The vertical singlet–triplet gap of HBCO, by partitioning

HBCO is linear, in the order H–B–C–O along z. It has B–H = 1.18 Å, B–C = 1.41 Å and C–O = 1.17 Å. Ĥ is the Coulomb Hamiltonian of 14 electrons (6 more are frozen) in 10 orbitals: 4σ² 5σ² 6σ² 7σ² 1π⁴ 2π² of Hartree–Fock (ROHF) in cc-pVDZ, and the lowest 2 of the 5 virtual combinations closest to the STO-3G space. Its rounded integrals define a finite-basis problem, not the continuum one. Energies are in mEh, with totals counted from E(ROHF) = −137.927 Eh. The spin-averaged Fock levels are 4σ −1464 (67% on O), 5σ −881 (52% on C), 6σ −718 (75% on O), 7σ −613 (49% on B), 1π −609 (69% on O), 2π −148 (60% on B) and 3π 333 (47% on C). Percentages are uncertified weights of orbitals on atoms and, below, of vectors in excitations i → a of the ROHF determinant (only the largest are listed). The active orbitals are then relaxed to minimize the mean energy of the two states below (CASSCF), and keep their names.

Bound G = E(triplet) − E(singlet) between the lowest states of each spin in these orbitals (labels in C₂v), from growing sets of perturbatively selected configurations. Bounds are rounded outwards. Widths are taken from the printed bounds; other table entries, intermediate steps and diagnostics use unrounded values.

As an exception, the bounds on G come from the printed bounds on the two energies. The Ritz bound U is rounded up.

Each set starts from the heaviest configuration in its spin's lowest state, as found by an untimed diagonalization. The kept configurations give a Ritz bound U, with residual r. Replacing Ĥ's block among the others by anything smaller gives a lower bound, as a small Schur complement. Two choices are a flat floor q, and a scaled diagonal U + κ(D − U), with D each configuration's mean energy. The best q and κ are found from that whole block, and proved by Cholesky factorizations. For small r, the scaled bound is usually about U − e₂/κ, where e₂ = Σr²/(D − U) is the second-order correction.

The singlet (1308 ¹A₁ states) starts from another filling of 2π². Left outside is a state that is 92% other fillings of 2π², too low for a useful κ. With a residual norm of 361.54 and q = −41, the flat bound is 4.38 − √(45.38² + 361.54²) ≈ −360.0.
kept | ms | U | ‖r‖ | q | flat bound | e₂ | κ | scaled bound | state that limits κ
1 | 520 | 49.8 | 362 | −41 | −360.0 | – | – | – | 92% other fillings of 2π²
6 | 950 | 17.0 | 289 | 255 | −223.2 | 66.8 | 0.42 | −138.7 | 59% 1π → 2π
24 | 870 | −35.6 | 142 | 303 | −113.8 | 12.5 | 0.52 | −71.0 | 39% 6σ² → 2π²
87 | 950 | −46.8 | 78.4 | 601 | −59.6 | 2.72 | 0.59 | −52.3 | 42% 6σ² → 2π²
241 | 1100 | −49.45 | 27.6 | 651 | −51.10 | 0.274 | 0.66 | −49.90 | 32% 7σ² 2π → 3π³
589 | 2200 | −49.703 | 7.20 | 718 | −72.488 | 0.0144 | 0.74 | −49.725 | 25% 6σ² 1π³ → 2π 3π⁴
With 241 kept, the scaled bound is 0.18 under the uncertified −49.718, and the flat one 1.4. Plain U − e₂ is no bound: with 24 kept it gives −48.1, above that −49.718.

The triplet (1746 ³A₂ states) starts from ROHF's occupations. Its largest second-order terms are 41.7 (1π² → 3π²), 25.0 (1π² → 2π 3π) and 14.2 (1π → 3π). With a residual norm of 346.78 and q = 171, the flat bound is 87.90 − √(83.10² + 346.78²) > −268.8.
kept | ms | U | ‖r‖ | q | flat bound | e₂ | κ | scaled bound | state that limits κ
1 | 2700 | 4.8 | 347 | 171 | −268.8 | 99.7 | 0.40 | −173.9 | 80% 1π → 2π
10 | 2600 | −14.0 | 285 | 171 | −231.2 | 70.9 | 0.42 | −148.6 | 80% 1π → 2π
28 | 2500 | −61.3 | 140 | 227 | −154.9 | 15.1 | 0.57 | −88.8 | 71% 1π → 2π
106 | 2900 | −74.3 | 56.2 | 565 | −80.0 | 1.33 | 0.66 | −76.5 | 40% 6σ² 1π → 2π² 3π
310 | 2900 | −75.41 | 26.2 | 990 | −76.11 | 0.263 | 0.67 | −75.83 | 38% 6σ² 1π → 2π² 3π
787 | 4800 | −75.649 | 7.52 | 1226 | −75.697 | 0.0164 | 0.77 | −75.673 | 22% 6σ² 1π³ → 2π² 3π³
With 310 kept, the scaled bound is 0.16 under the uncertified −75.666, and the flat one 0.44. Ignoring the signs outside the kept 310, as Gershgorin's discs do, would cut κ from 0.67 to −0.05.

Factorizations show that no other symmetry of either spin in this space falls below its bound. Row by row, with the better lower bound, G lies in [−223.7, 364.8], [−165.6, 124.7], [−53.2, 9.7], [−29.7, −22.0], [−26.38, −25.51] and [−25.970, −25.924]. The last is [−0.7067, −0.7054] eV, with a width of 0.18% of the uncertified |G| = 25.95 mEh. In this space the triplet is lower, as row 4 is the first to show.

Varying C–O, with new orbitals and about 45% kept:
C–O | singlet | energy | triplet | energy | G
1.00 Å | ¹A₁, 96% other fillings of 2π² | [24.750, 24.765] | ³A₂, 96% ROHF's occupations | [−6.159, −6.144] | [−30.924, −30.894]
1.17 Å | ¹A₁, 93% other fillings of 2π² | [−49.725, −49.703] | ³A₂, 94% ROHF's occupations | [−75.673, −75.649] | [−25.970, −25.924]
1.40 Å | ¹A₁, 82% other fillings of 2π² | [12.992, 13.061] | ³A₂, 85% ROHF's occupations | [−3.053, −2.985] | [−16.114, −15.977]
1.60 Å | ¹A₁, 52% other fillings of 2π² | [89.20, 89.79] | ³A₂, 54% ROHF's occupations | [82.347, 82.416] | [−7.443, −6.784]

So G rises at each step from 1.00 Å to 1.60 Å.